Weighted cluster bounds for the t–J model on a chain with four-rings and five sites per cell at n = 7/10

Spin-½ electrons move on an infinite one-dimensional lattice with sites A, B, C, D and E in each cell, and the operators c are projected so that no site is doubly occupied. Each cell's bonds, with the far end's cell offset in brackets, are of three types:
  α: A–E
  β: B–C, C–D
  γ: B–E, D–E, E–B(1), E–D(1)
Coordination numbers are 1 for A, 3 for B and D, 2 for C, and 5 for E.

  H = Σ_bonds [−t T_ij + J(S_i·S_j − (1/4) n_i n_j)],

with T_ij = Σ_σ (c†_iσ c_jσ + h.c.), n_i = n_i↑ + n_i↓ and S_i the spin at i. Here t = 1 and J = 0.4. There are n = 7/10 electrons per site, or 7/2 per cell, and e is the ground-state energy per site. How well do clusters of 2 to 10 sites bound e from below?

Bounds are rounded outwards (lower ones down, upper ones up), and levels are rounded down unless marked “about”. Unless stated otherwise, gaps and percentages come from the printed numbers.

Single bonds. Sharing each site's terms equally among its bonds writes H − μ Σ n_i, with μ = 1.5, as a sum of two-site operators h.
  α, 1 per cell (1 = A, 2 = E): h = −T_12 + 0.4 S_1·S_2 − 0.1 n_1 n_2 − 1.5 n_1 − 0.3 n_2. With N = 0 to 2 electrons the lowest levels are 0, −0.9 − 0.2√34 ≥ −2.0662 and −2.2.
  β, 2 per cell (1 = B, 2 = C): h = −T_12 + 0.4 S_1·S_2 − 0.1 n_1 n_2 − 0.5 n_1 − 0.75 n_2. The levels are 0, −0.625 − 0.125√65 ≥ −1.6328 and −1.65.
  γ, 4 per cell (1 = B, 2 = E): h = −T_12 + 0.4 S_1·S_2 − 0.1 n_1 n_2 − 0.5 n_1 − 0.3 n_2. The levels are 0, −0.4 − 0.1√101 ≥ −1.4050 and −1.2.
A cell has ⟨Σ n_i⟩ = 3.5, so e ≥ [−2.2 + 2 × (−1.65) + 4 × (−1.405) + 1.5 × 3.5]/5 = −1.1740.

Upper bounds come from trial states. Uncorrelated sites, filled at random, have energy about −0.0686. A Fermi sea with one fixed spin direction on each site (a net spin of 0.35 per site) gives e ≤ −0.5735. Matrix-product states of bond dimension 16, 40 and 100 give e ≤ −0.7037, −0.7062 and −0.7065. A gap is the distance from a lower bound to −0.7065, relative to the energy −0.0686 + 0.7065 = 0.6379 gained over the uncorrelated sites.

Anderson's clusters. Averaging a ground state over the lattice's symmetries keeps its energy and gives equivalent terms equal means. The equivalent sites are B ~ D. So if a cluster operator h has the same total coefficient, for each type of term, as one cell of H − μ Σ n_i, then 5e − 3.5μ = ⟨h⟩, which is at least the lowest level λ of h over all sectors of particle number and Sᶻ. Each bound has its own best μ, and a cluster's means refer to a mixture of the lowest states of h with the right density. Several clusters (I, II, …) may share h, and then their λ add. In equal sharing, each of them counts once for every symmetric copy that it has per cell. The table gives the lower bound on e when each total is shared equally, and when the shares are optimized. Sites are named by position, so B1 is site B of cell 1.
row | sites | shape | bonds | largest sector | equal weights | optimized | gap | seconds
(a) | A0 B0 E0; B0 C0 D0 | path; path | 1α 1γ; 2β | 6 | −1.1257 | −1.1163 | 64% | <0.1
(b) | A0 B0 C0 E0 | path | 1α 1β 1γ | 12 | −1.0415 | −1.0415 | 53% | <0.1
(c) | A0 B0 C0 D0 E0 | 4-ring, one dangling site | 1α 2β 2γ | 30 | −0.8609 | −0.8609 | 24% | <0.1
(d) | A0 E0 B1 C1 E1 | tree | 1α 1β 2γ | 30 | −0.9160 | −0.9082 | 32% | <0.1
(e) | A0 E0 B1 C1 D1 E1 | three 4-rings, one dangling site | 1α 2β 4γ | 90 | −0.7727 | −0.7685 | 9.7% | 0.1
(f) | A0 E0 A1 B1 C1 D1 E1 | three 4-rings, two dangling sites | 2α 2β 4γ | 210 | −0.7596 | −0.7596 | 8.3% | 0.1
(g) | A0 B0 C0 D0 E0 B1 C1 D1 | two 4-rings, one dangling site | 1α 4β 4γ | 560 | −0.7770 | −0.7770 | 11% | 0.2
(h) | A0 B0 D0 E0 B1 C1 D1 E1 | three 4-rings, three dangling sites | 1α 2β 6γ | 560 | −0.7993 | −0.7382 | 5.0% | 0.5
(i) | A0 B0 C0 D0 E0 B1 C1 D1 E1 | four 4-rings, one dangling site | 1α 4β 6γ | 1680 | −0.7691 | −0.7337 | 4.3% | 1
(j) | E0 A1 B1 C1 D1 E1 B2 C2 D2 E2 | six 4-rings, one dangling site | 1α 4β 8γ | 4200 | −0.7454 | −0.7235 | 2.7% | 3
With equal weights (g), (h) and (i) each lose to some smaller cluster. Optimized, (h) with 8 sites beats every equal-weight row.

Number the sites as listed, from 1. Row (a) has bonds α 13, γ 23 in I and β 12 23 in II. Its optimized weights, at μ = 2.17, round to
  h on I = −T_13 − 4 T_23 + 0.4 S_1·S_3 + 1.6 S_2·S_3 − 0.1 n_1 n_3 − 0.4 n_2 n_3 − 2.17 n_1 − 3.3 n_2 − 2.17 n_3.
  h on II = −2(T_12 + T_23)/2 + 0.8(S_1·S_2 + S_2·S_3)/2 − 0.2(n_1 n_2 + n_2 n_3)/2 − 1.04(n_1 + n_3)/2 − 2.17 n_2.
With 0, 1, 2, … electrons the lowest levels are about 0.00, −6.87, −9.365, −9.361 on I; 0.00, −2.98, −3.812, −3.810 on II. The proved minima give e ≥ [−9.3651 − 3.8117 + 2.17 × 3.5]/5 ≥ −1.1164. A separate certificate, not shown, has less rounded coefficients, and its own minima over all particle numbers give −1.1163.

Row (d) has bonds α 12, β 34, γ 23 35. Its optimized weights, at μ = 0.88, round to
  h = −T_12 − 2 T_34 − 2.22 T_23 − 1.78 T_35 + 0.4 S_1·S_2 + 0.8 S_3·S_4 + 1.19 S_2·S_3 + 0.41 S_3·S_5 − 0.1 n_1 n_2 − 0.2 n_3 n_4 − 0.1 n_2 n_3 − 0.3 n_3 n_5 − 0.88 n_1 − 1.76 n_3 − 0.88 n_4 − 0.51 n_2 − 0.37 n_5.
The levels are about 0.00, −4.75, −6.74, −7.620, −7.622, −6.34. The proved minimum gives e ≥ [−7.6221 + 0.88 × 3.5]/5 ≥ −0.9085. A separate certificate with less rounded coefficients gives −0.9082.

Row (e) has bonds α 12, β 34 45, γ 23 25 36 56. Its optimized weights, at μ = 1.02, round to
  h = −T_12 − 2(T_34 + T_45)/2 − 2.07(T_23 + T_25)/2 − 1.93(T_36 + T_56)/2 + 0.4 S_1·S_2 + 0.8(S_3·S_4 + S_4·S_5)/2 + 1.03(S_2·S_3 + S_2·S_5)/2 + 0.57(S_3·S_6 + S_5·S_6)/2 − 0.1 n_1 n_2 − 0.2(n_3 n_4 + n_4 n_5)/2 + 0.47(n_2 n_3 + n_2 n_5)/2 − 0.87(n_3 n_6 + n_5 n_6)/2 − 1.02 n_1 − 2.04(n_3 + n_5)/2 − 1.02 n_4 − 1.09 n_2 + 0.07 n_6.
The levels are about 0.00, −3.46, −5.95, −7.19, −7.413, −7.413, −6.98. The proved minimum gives e ≥ [−7.4133 + 1.02 × 3.5]/5 ≥ −0.7687. A separate certificate with less rounded coefficients gives −0.7685.

Row (i) has bonds α 15, β 23 34 67 78, γ 25 45 56 58 69 89. In its certificate, at μ = 0.95, h is the sum over rows of the coefficient times the average of the operators.
operators | equal share | mean at equal shares (uncertified) | optimized coefficient, rounded
T_ij on β bonds, total −2:
  T_23, T_34 | 1/2 | 0.59 | −0.23
  T_67, T_78 | 1/2 | 0.29 | −1.77
T_ij on γ bonds, total −4:
  T_25, T_45 | 1/3 | 0.46 | −0.78
  T_56, T_58 | 1/3 | 0.45 | −1.91
  T_69, T_89 | 1/3 | 0.57 | −1.31
S_i·S_j on β bonds, total 0.8:
  S_2·S_3, S_3·S_4 | 1/2 | −0.20 | 0.04
  S_6·S_7, S_7·S_8 | 1/2 | −0.06 | 0.76
n_i n_j on β bonds, total −0.2:
  n_2 n_3, n_3 n_4 | 1/2 | 0.33 | −0.01
  n_6 n_7, n_7 n_8 | 1/2 | 0.52 | −0.19
S_i·S_j on γ bonds, total 1.6:
  S_2·S_5, S_4·S_5 | 1/3 | −0.05 | 0.53
  S_5·S_6, S_5·S_8 | 1/3 | −0.05 | 0.76
  S_6·S_9, S_8·S_9 | 1/3 | −0.14 | 0.31
n_i n_j on γ bonds, total −0.4:
  n_2 n_5, n_4 n_5 | 1/3 | 0.31 | 0.16
  n_5 n_6, n_5 n_8 | 1/3 | 0.29 | 0.15
  n_6 n_9, n_8 n_9 | 1/3 | 0.33 | −0.71
n_i on B and D, total −1.9:
  n_2, n_4 | 1/2 | 0.66 | −0.33
  n_6, n_8 | 1/2 | 0.63 | −1.57
n_i on C, total −0.95:
  n_3 | 1/2 | 0.62 | −0.14
  n_7 | 1/2 | 0.88 | −0.81
n_i on E, total −0.95:
  n_5 | 1/2 | 0.53 | −1.11
  n_9 | 1/2 | 0.67 | 0.16
The terms that leave no choice add −T_15 + 0.4 S_1·S_5 − 0.1 n_1 n_5 − 0.95 n_1.
The levels are about 0.00, −3.07, −5.22, −6.30, −6.80, −6.991, −6.993, −6.995, −6.955, −6.52. The proved minimum gives e ≥ [−6.9949 + 0.95 × 3.5]/5 ≥ −0.7340. A separate certificate with less rounded coefficients gives −0.7337. Equal weights let ⟨T_23⟩ exceed ⟨T_67⟩ by 0.30, and the optimum brings both to about 0.46.

Reweighting (i) gains 0.0354, or 57% of its gap at equal weights. By the unrounded bounds of separate runs, reweighting only S_i·S_j gives 30% of that gain, only n_i gives 25%, only T_ij gives 23% and only n_i n_j gives 12%. Reweighting all but S_i·S_j gives 73%, all but n_i gives 91%, all but T_ij gives 70% and all but n_i n_j gives 98%.

The gap 0.0272 of (i) splits among the terms of H by the difference of their uncertified means:
term | coefficient per site | mean in the bound | in the best trial state | part of the gap
T_ij on α bonds | −0.2 | 0.423 | 0.377 | 0.009
T_ij on β bonds | −0.4 | 0.465 | 0.493 | −0.011
T_ij on γ bonds | −0.8 | 0.446 | 0.411 | 0.028
S_i·S_j on α bonds | 0.08 | −0.166 | −0.188 | −0.002
n_i n_j on α bonds | −0.02 | 0.489 | 0.518 | −0.001
S_i·S_j on β bonds | 0.16 | −0.119 | −0.113 | 0.001
n_i n_j on β bonds | −0.04 | 0.413 | 0.391 | 0.001
S_i·S_j on γ bonds | 0.32 | −0.063 | −0.055 | 0.003
n_i n_j on γ bonds | −0.08 | 0.347 | 0.354 | −0.001

Result: −0.7235 ≤ e ≤ −0.7065, a gap of 2.7%. The lower bound comes from row (j), by a separate certificate that is not shown. The best mean-field energy found, −0.5735, is too high by 0.1330 to 0.1500.